Lowest energy at 8 flux quanta per cell in a rectangular lattice with plane group p2mg

A spinless charge in the infinite plane has H = (−i∇ − A)² + V, with

V = 0.05 C₁ + 0.05 C₂ − 0.05 C₃
C₁ = cos y
C₂ = sin x sin y
C₃ = cos 2y

The coordinates are the phases bᵢ·r of the cell's reciprocal basis, so ∇² = ∂x² + 0.5∂y², with energies in units of ħ²b₁²/2m. Reciprocal vectors G = (h, j) have integer entries, and |G|² = h² + 0.5j². Lengths are in units of 1/b₁. The field B = curl A is uniform, and B times the cell's area is 2π × 8. Bound the bottom E₀ of the spectrum.

Bounds are rounded outwards (lower ones down, upper ones up) unless marked ≈, and the factors exp(−X/2) and √(1 − exp(−X)) below are rounded up. Percentages come from the printed numbers.

The cell's area is 4π²/√0.5, so B ≈ 0.9003163, and without V the Landau levels are (2n + 1)B. Term by term V ≥ −(0.05×1 + 0.05×1 + 0.05×1) = −0.15, and subdividing the cell proves V ≥ v = −0.106. Hence E₀ ≥ B + v ≥ 0.7943. By the diamagnetic inequality, E₀ is also at least its value with no field, which plane waves put above −0.0038. To mix the two, let K = (−i∇ − A)² ≥ B and write H = 0.9K + (0.1K + V). The bracket is at least the bottom of −0.1∇² + V, which plane waves put above −0.0357. So E₀ ≥ 0.9B − 0.0357 ≥ 0.7745, which gains nothing.

Let P project on the lowest Landau level. It turns a wave exp(iG·r) into exp(−X/2) times a unitary, with X = |G|²/2B. These are the waves of V and V²:

wave | G² | sum of coefficients' sizes ≤ | X | exp(−X/2) ≤
C₁ | 0.5 | 1 | 0.278 | 0.871
C₂ | 1.5 | 1 | 0.833 | 0.660
C₃ | 2 | 1 | 1.1107 | 0.574
C₄ = sin x sin 2y | 3 | 1 | 1.666 | 0.435
C₅ = cos 2x | 4 | 1 | 2.22 | 0.330
C₆ = cos 3y | 4.5 | 1 | 2.50 | 0.287
C₇ = sin x sin 3y | 5.5 | 1 | 3.05 | 0.218
C₈ = cos 2x cos 2y | 6 | 1 | 3.3322 | 0.189
C₉ = cos 4y | 8 | 1 | 4.44 | 0.109

So ‖PVP‖ ≤ 0.05×0.871 + 0.05×0.66 + 0.05×0.574 = 0.10525. Each wave leaks out of the level with amplitude √(1 − exp(−X)), so the squared coupling to higher levels is at most (0.05×0.493 + 0.05×0.752 + 0.05×0.819)² ≤ 0.0107. It's also at most ‖PV²P‖, and
V² = 0.003125 − 0.0025 C₁ + 0.0025 C₂ + 0.000625 C₃ + 0.0025 C₄ − 0.000625 C₅ − 0.0025 C₆ − 0.0025 C₇ + 0.000625 C₈ + 0.00125 C₉
makes that at most 0.003125 + 0.0025×0.871 + 0.0025×0.66 + 0.000625×0.574 + 0.0025×0.435 + 0.000625×0.33 + 0.0025×0.287 + 0.0025×0.218 + 0.000625×0.189 + 0.00125×0.109 ≤ 0.0102. The two blocks of H are at least B − 0.10525 ≥ 0.79506 and 3B + v ≥ 2.59494. The 2×2 matrix with that diagonal and squared coupling 0.0102 gives E₀ ≥ 0.7894, which is no improvement. From above, the level's Gaussian state damps each wave by exp(−X). Centred at (0, 1)π, where C₁ ≈ −1.00, C₂ ≈ 0 and C₃ ≈ 1.00, it gives E₀ ≤ 0.8460.

The unitaries for (1, 0) and (0, 1) commute up to exp(±2πi × 1/8), so they reduce to 8×8 clock and shift matrices, times phases exp(iθ₁) and exp(iθ₂). Now let P keep N levels. At each θ, Ritz's method gives an upper bound. Any E < (2N + 1)B + v is a lower one if no eigenvalue falls below it on subtracting [PV²P − (PVP)²]/[(2N + 1)B + v − E] (Schur). The best state's energy is stationary in θ, so a grid of half-spacing δ misses it by at most ½Σ|V(G)|(|h| + |j|)²δ² ≈ 0.225δ², an allowance that the lower bounds include.

N | (2N + 1)B + v | E₀ ≥ | E₀ ≤ | width/(B − E₀) | allowance for θ | time
1 | 2.59 | 0.82554 | 0.82617 | 0.85% | 1.2×10⁻⁵ | 0.2 s
2 | 4.40 | 0.82584 | 0.82616 | 0.43% | 1.2×10⁻⁵ | 0.2 s
4 | 8.00 | 0.825870 | 0.825894 | 0.032% | 1.2×10⁻⁵ | 0.3 s
8 | 15.20 | 0.825870 | 0.825883 | 0.017% | 1.2×10⁻⁵ | 0.9 s

So 0.825870 ≤ E₀ ≤ 0.825883, and the lattice lowers the energy by between 0.074433 and 0.074447. The lowest level's upper bound alone finds 99.6% of the proved 0.074433. At other fields:

flux quanta | B | E₀ | B − E₀
0 | 0 | [−0.0038, −0.0037] | [0.0037, 0.0038]
4 | 0.45016 | [0.3930, 0.3932] | [0.0569, 0.0572]
8 | 0.9003163 | [0.825870, 0.825883] | [0.074433, 0.074447]
16 | 1.80063 | [1.7136, 1.7139] | [0.0867, 0.0871]